Where are the electrons of Br⁷⁺?

Br⁷⁺ (nickel-like bromine) has 28 electrons and a fixed nucleus, with H = Σᵢ(−½∇ᵢ² − 35/rᵢ) + W (continuum, nonrelativistic, atomic units), where W sums 1/rᵢⱼ over 378 pairs. Let n count the electrons within R of the nucleus. Bound ⟨n⟩ in an exact ground state, of energy E, for R = 0.062, 0.25, 0.42 and 1 bohr.

Bounds are rounded outwards (lower ones down, upper ones up). The gap and percentages come from the printed numbers.

The Hartree–Fock determinant [Ar] 3d¹⁰ ¹S gives E ≤ −2559.4. So for any number t, a lower bound L on H + tn gives, in the ground state, t⟨n⟩ ≥ L − E ≥ L + 2559.4. Smearing the 28 electrons to Gaussians of width s lowers their repulsion, and their difference from a screening charge (charges q shaped like exp(−r²/a²)) has a positive Coulomb energy. Dropping that square gives Onsager's inequality W ≥ Σᵢu(rᵢ) − D, with u(r) = maxₛ[Σq erf(r/√(a² + s²))/r − 1/(√(2π)s)] and D = ΣΣqq′/√(π(a² + a′²)). That leaves independent electrons, whose lowest levels we add up. At t = 0, (q, a) = (1.8, 0.044), (5.9, 0.13), (10.8, 0.36), (9.4, 0.62) gives D ≤ 947.25 (the unrounded sum of self-energies near 29.4, 107, 129, 56.9 and cross terms near 87.3, 60.5, 30.7, 188, 98.8, 160). At a few radii, with one term for each Gaussian and the smeared electron's self-energy last, adding the terms as rounded:

r | best s | u(r) | screened charge 35 − ru
0.02 | 0.030 | 36 + 50 + 34 + 17 − 13 = 124 | 32.5
0.05 | 0.037 | 28.1 + 47.1 + 33.5 + 17.0 − 10.8 = 114.9 | 29.3
0.1 | 0.054 | 17.2 + 40.4 + 32.7 + 16.9 − 7.4 = 99.8 | 25.0
0.2 | 0.088 | 9.0 + 27.4 + 30.0 + 16.4 − 4.5 = 78.3 | 19.3
0.5 | 0.18 | 3.60 + 11.78 + 19.89 + 13.66 − 2.22 = 46.71 | 11.6
1 | 0.39 | 1.80 + 5.90 + 10.72 + 8.90 − 1.02 = 26.30 | 8.7

Lower bounds on the filled levels of −½∇² − 35/r + u are 1s² −495.77, 2s² −69.34, 2p⁶ −63.72, 3s² −14.01, 3p⁶ −11.91, 3d¹⁰ −8.00, so E ≥ −1692.02 − 947.25 ≥ −2639.3. That gap, 79.9 or 3.1% of the upper bound's size, gets divided by t, so t can't be small, while a large t distorts the atom.

The term tn is a barrier of radius R for t > 0, which bounds the count from below, and a well for t < 0, which bounds it from above. The screening is refitted each time. The table has the best t tried from a round series, and, if that gives information, a smaller and a larger one.

R | t | L | count
0.062 | 150 | −2351.2 | ≥ 1.3
0.062 | 300 | −2100.1 | ≥ 1.5
0.062 | 700 | −1687.1 | ≥ 1.2
0.062 | −150 | −2967.9 | ≤ 2.8
0.062 | −300 | −3352.5 | ≤ 2.7
0.062 | −700 | −4833.7 | ≤ 3.3
0.25 | 20 | −2443.7 | ≥ 5.7
0.25 | 50 | −2179.5 | ≥ 7.5
0.25 | 100 | −1870.1 | ≥ 6.8
0.25 | −20 | −2852.6 | ≤ 14.7
0.25 | −50 | −3224.2 | ≤ 13.3
0.25 | −100 | −4015.2 | ≤ 14.6
0.42 | 20 | −2366.3 | ≥ 9.6
0.42 | 50 | −2033.7 | ≥ 10.5
0.42 | 100 | −1599.6 | ≥ 9.5
0.42 | −15 | −2904.1 | ≤ 23.0
0.42 | −30 | −3220.0 | ≤ 22.1
0.42 | −70 | −4195.7 | ≤ 23.4
1 | 7 | −2455.8 | ≥ 14.8
1 | 15 | −2288.3 | ≥ 18.0
1 | 30 | −2081.1 | ≥ 15.9
1 | −500 | −16626.1 | ≤ 28.2 (no information)

For the barrier of height 300 and radius 0.062, (q, a) = (1.3, 0.05), (5.9, 0.14), (10.7, 0.36), (9.9, 0.62) gives D ≤ 882.21 and, per electron, the lower bounds 1s² −291.35, 2p⁶ −57.71, 2s² −55.60, 3s² −12.08, 3p⁶ −11.07, 3d¹⁰ −8.71, so H + tn ≥ −1217.84 − 882.21 ≥ −2100.1. Hence ⟨n⟩ ≥ (−2100.1 + 2559.4)/300 ≥ 1.5.

For the well of depth 300 and radius 0.062, (q, a) = (2.3, 0.041), (5.8, 0.11), (10.2, 0.34), (9.7, 0.61) gives D ≤ 1052.88 and, per electron, the lower bounds 1s² −731.57, 2p⁶ −82.92, 2s² −75.36, 3s² −14.70, 3p⁶ −14.49, 3d¹⁰ −7.19, so H + tn ≥ −2299.62 − 1052.88 ≥ −3352.5. Hence ⟨n⟩ ≤ (−3352.5 + 2559.4)/(−300) ≤ 2.7.

Taking the best rows, and that the count lies between 0 and 28:

R | subshells with ⟨r⟩ < R | determinant's count | certified count | enclosed charge 35 − ⟨n⟩
0.062 | 1s | 2.0 | 1.5 to 2.7 | 32.3 to 33.5
0.25 | 1s 2s 2p | 9.9 | 7.5 to 13.3 | 21.7 to 27.5
0.42 | 1s 2s 2p | 15.1 | 10.5 to 22.1 | 12.9 to 24.5
1 | 1s 2s 2p 3s 3p 3d | 27.0 | 18.0 to 28.0 | 7.0 to 17.0

The intervals span 60%, 59%, 77% and 37% of the determinant's counts. On average at most 10.0 electrons lie beyond 1 bohr.